A donor in a parabolic well and a perpendicular magnetic field

The confinement has ω_z = 0.5, and B = 0.2 lies along z. In effective atomic units and without spin, H = ½(p + A)² + 0.125z² − 1/r, with A = (−0.1y, 0.1x, 0). Enclose E, the lowest level with L_z = m = −2 and odd parity under z → −z, in the 3D continuum.

Bounds, including intermediate ones, are rounded outwards (lower ones down, upper ones up). Gaps and percentages come from the printed numbers.

In this sector H = H₀ − 1/r with H₀ = ½p² + 0.005ρ² + 0.125z² − 0.2, where ρ² = x² + y². Its transverse frequency is 0.1. Its spectrum in the sector starts at E₀ = 3·0.1 + 1.5·0.5 − 0.2 = 0.85.

Dropping the harmonic terms leaves the Coulomb level n = 4, so E ≥ −1/32 − 0.2. By the diamagnetic inequality in the half-space z > 0, 0.225(p + A)² − 1/r ≥ −0.125/0.45. The rest of H is at least 0.6112, so E ≥ 0.3334. The tangent 0.005ρ² ≥ 0.1833 − 1.68/ρ² turns |m| = 2 into 0.8 and n into 2.8, so dropping the well in z, E ≥ −0.0805. Giving 0.11p² to the attraction puts its level n = 4 at −0.03125/0.22. Then H₀ − 0.11p² starts at 1.05·√0.78 − 0.2 ≥ 0.7273. Together, E ≥ 0.5852. From above, the trial function r³ e^(−λr) with nℓ = 4f has ⟨H⟩ = 0.5λ² − 0.25λ − 0.2 + 1.0125/λ², and λ = 1.3 gives E ≤ 0.9192.

To prove E ≥ ε, show that H − ε has no negative eigenvalue. For a share t of the kinetic energy, write H − ε = [t(p² + λ²)/2 − 1/r] + W. The bracket is diagonal in the Sturmians, which are Coulomb functions with the common exponent λ and ⟨1/r⟩ = 1. Its entries are tλn − 1, with n = radial nodes + ℓ + 1, so only the first few are negative. If W ≥ 0, then W ≥ WP(PWP)⁻¹PW for any projector P (Aronszajn), and with P on a few Sturmians that leaves a finite matrix. For one function φ, with w = ⟨s, Wφ⟩ on each Sturmian s, the determinant changes sign, so that one negative eigenvalue is lifted, if ⟨φ, Wφ⟩ + Σw²/(tλn − 1) < 0. Sturmians left out of a table have w = 0.

Take t = 0.143, λ = 1.5 and ε = 0.607. Then H₀ − 0.0715p² starts at 1.05·√0.857 − 0.2 ≥ 0.77203. That is at least ε + tλ²/2 = 0.767875, so W ≥ 0. For the single Sturmian φ with nℓ = 4f,
  Wφ = [5.142/r − 1.932 + 0.005ρ² + 0.125z²]φ.
The table has each operator's element between s and φ at λ = 1. By scaling, w is their sum with the weights −1.932/1.5 = −1.288, 0.005/1.5³ ≈ 0.0014815 and 0.125/1.5³ ≈ 0.037037, plus 5.142 for s = φ.
s (nℓ) | overlap | ρ² | z² | w | tλn − 1 | w²/(tλn − 1)
4f | 4 | 60 | 30 | 1.190 | −0.142 | −9.973
5f | −√2 | −45√2 | −45√2/2 | 0.5487 | 0.0725 | 4.153
6f | 0 | 30 | 15 | 0.6000 | 0.287 | 1.254
6h | 0 | −12√5 | 12√5 | 0.9541 | 0.287 | 3.172
7f | 0 | −√30 | −√30/2 | −0.1095 | 0.5015 | 0.02391
7h | 0 | 2√15 | −2√15 | −0.2754 | 0.5015 | 0.1512
The last column and ⟨φ, Wφ⟩ = 1.190 add up to −0.029 < 0. That lifts the bracket's only negative entry, so E ≥ 0.607.

Now P takes all Sturmians with n ≤ N. The upper bound is Rayleigh–Ritz's in the same shells, with its own λ, and both are checked in interval arithmetic.
N | functions | λ | t | lower | upper | gap/binding | seconds, given λ
4 | 1 | 1.4 | 0.154 | 0.612 | 0.92 | 1.5 | 0.01
5 | 2 | 1.1 | 0.2 | 0.618 | 0.88 | 1.2 | 0.01
6 | 4 | 1.5 | 0.132 | 0.629 | 0.722 | 0.44 | 0.01
8 | 9 | 1.5 | 0.1286 | 0.6354 | 0.665 | 0.14 | 0.01
10 | 16 | 2 | 0.0835 | 0.6382 | 0.6484 | 0.049 | 0.02
13 | 30 | 2 | 0.0829 | 0.63973 | 0.6416 | 0.0089 | 0.02
17 | 56 | 2 | 0.0828 | 0.6399908 | 0.640085 | 4.5e-4 | 0.02
23 | 110 | 2.5 | 0.05741 | 0.6399969 | 0.63999907 | 1.0e-5 | 0.08
31 | 210 | 2.5 | 0.057 | 0.639998474 | 0.639998488 | 6.7e-8 | 0.06
The binding energy obeys 0.210001512 ≤ E₀ − E ≤ 0.210001526, and relative gaps use its lower end. The earlier lower bounds fall short of the best upper one by 415% (free atom), 146% (diamagnetic inequality), 343% (tangent), 26% (shared kinetic energy) and 16% (one-function projection).

Keeping only the lowest angular momenta, at N = 23 and the same λ, with t searched afresh:
max ℓ | its weight in ψ at N = 31 (uncertified) | lower | upper
3 | 0.6631 | 0.593 | 0.86
5 | 0.2518 | 0.626 | 0.707
7 | 0.0665 | 0.6366 | 0.661
9 | 0.0149 | 0.63913 | 0.6460
11 | 0.0030 | 0.63980 | 0.6416

The best Ritz function's moments (uncertified), with the first trial's in brackets, are ⟨1/r⟩ ≈ 0.226 (0.325), ⟨ρ²⟩ ≈ 22.1 (8.88) and ⟨z²⟩ ≈ 2.93 (4.44).

Other levels, bounded the same way:
sector | level | lower | upper | level − E ≥ | ≤
m = 0, even in z | 1 | −0.40333 | −0.40332 | −1.04333 | −1.04331
m = 0, odd in z | 1 | 0.41856 | 0.41861 | −0.22144 | −0.22138
m = −1, even in z | 1 | 0.02531 | 0.02532 | −0.61469 | −0.61467

The sector's lowest level of H + gρ² is concave in g, and its slope is the mean ⟨ρ²⟩. So the chords between lower bounds at ±g and E ≤ 0.639998488 enclose that mean.
g | lower at g | lower at −g | mean ≥ | ≤
0.002 | 0.681273743 | 0.591565717 | 20.6 | 24.3
0.0001 | 0.642201144 | 0.637778624 | 22.02 | 22.20
0.00002 | 0.640440368 | 0.639555892 | 22.094 | 22.130
The magnetic moment is −dE/dB = 1 − 0.05⟨ρ²⟩, so it lies between −0.1065 and −0.1047.